Frustrating spins 1 on a polyhedron of 5 triangles, 2 quadrilaterals and 1 pentagon

All 8 sites have spin s = 1. H = Σ J Sᵢ·Sⱼ over 14 bonds:
J = 1 on 1–2, 1–5, 1–7, 2–8, 3–4, 3–8, 4–5, 4–6, 6–8, 7–8
J = x on 2–3, 5–6, 5–7, 6–7
As x rises from 0, bound the first point x* at which the ground state's total spin changes.

Bounds are rounded outwards (lower ones down, upper ones up), and the intercepts and slopes of the states' lines are rounded up. Percentages come from the printed bounds.

Write H = A + xB. For x ≤ 0, Lieb–Mattis applies to the sublattices {1,4,8} and {2,3,5,6,7}, of spins 3×1 = 3 and 5×1 = 5, so S = 2. Let E be the lowest energy with S = 2, and F that of the other 8 sectors. Certified diagonalization (<0.1 s) gives, at x = 0:
S | multiplets | energy ≥ | slope ⟨B⟩ ≤
0 | 91 | −9.548 | −1.020
1 | 232 | −11.159 | 1.045
2 | 280 | −12.714 | 3.666
3 | 238 | −10.635 | 3.729
4 | 154 | −7.888 | 3.795
5 | 76 | −4.460 | 3.862
The 3 sectors left out have energy ≥ −0.331.

Split B into solvable pieces, with S(…) summing spins:
  0.5 S(5,6,7)² ≥ 0
  S₂·S₃ ≥ −1×(1 + 1) = −2
Subtract the squares' s(s+1) terms, 1.5×2 = 3. So B ≥ −2 − 3 = −5. By Weyl, F ≥ −11.159 − 5x while E's state at x = 0 gives E ≤ −12.713 + 3.666x, so x* ≥ 1.554/8.666 ≥ 0.179.

E and F are concave, so they lie above their chords and below their states' lines ⟨A⟩ + x⟨B⟩. The spin holds while one of E's lines is under F's chords, and has changed once one of F's lines is under E's chords. A coarse scan first finds the spin changed at x = 1, so start there.
x = 1: E ≥ −9.487 with line −10.946 + 1.46x, and F ≥ −11.389 (S = 0) with line −8.751 − 2.636x.
  −12.713 + 3.666x minus F's chord is −1.554 at 0 and 2.342 at 1, so x* ≥ 1×1.554/3.896 ≥ 0.39.
  −8.751 − 2.636x minus E's chord is 3.963 at 0 and −1.9 at 1, so x* ≤ 1×3.963/5.863 ≤ 0.68.
x = 0.5: E ≥ −10.942 with line −12.63 + 3.378x, and F ≥ −10.782 (S = 1) with line −11.03 + 0.498x.
  [0, 0.5] is safe: at worst, at 0.5, −10.941 < −10.782.
  −12.63 + 3.378x minus F's chord is −0.159 at 0.5 and 2.137 at 1, so x* ≥ 0.5 + 0.5×0.159/2.296 ≥ 0.534.
  −11.03 + 0.498x minus E's chord is 0.161 at 0.5 and −1.045 at 1, so x* ≤ 0.5 + 0.5×0.161/1.206 ≤ 0.567.
x = 0.58: E ≥ −10.675 with line −12.585 + 3.296x, and F ≥ −10.746 (S = 1) with line −10.983 + 0.411x.
  −12.585 + 3.296x minus F's chord is −0.155 at 0.5 and 0.07268 at 0.58, so x* ≥ 0.5 + 0.08×0.155/0.22768 ≥ 0.5544.
  −10.983 + 0.411x minus E's chord is 0.1645 at 0.5 and −0.06962 at 0.58, so x* ≤ 0.5 + 0.08×0.1645/0.23412 ≤ 0.5563.
x = 0.555: E ≥ −10.7569 with line −12.6011 + 3.323x, and F ≥ −10.7558 (S = 1) with line −10.9993 + 0.4391x.
  [0.5, 0.555] is safe: at worst, at 0.555, −10.7568 < −10.7558.
  −12.6011 + 3.323x minus F's chord is −0.001035 at 0.555 and 0.07224 at 0.58, so x* ≥ 0.555 + 0.025×0.001035/0.073275 ≥ 0.5553.
  −10.9993 + 0.4391x minus E's chord is 0.0013005 at 0.555 and −0.069622 at 0.58, so x* ≤ 0.555 + 0.025×0.0013005/0.0709225 ≤ 0.5555.

So 0.5553 ≤ x* ≤ 0.5555. The width is 0.036% of the lower end, and Weyl's bound reached 32% of that end. To first order in x, S = 1 would cross at (−11.159 + 12.714)/(3.666 − 1.045) ≈ 0.593. Classical spins start to cant near 0.500. Further diagonalization finds a ground state with S = 1 at x = 0.557; S = 0 at x = 1, 1.5, 2, 3 and 5; S = 1 at x = 10.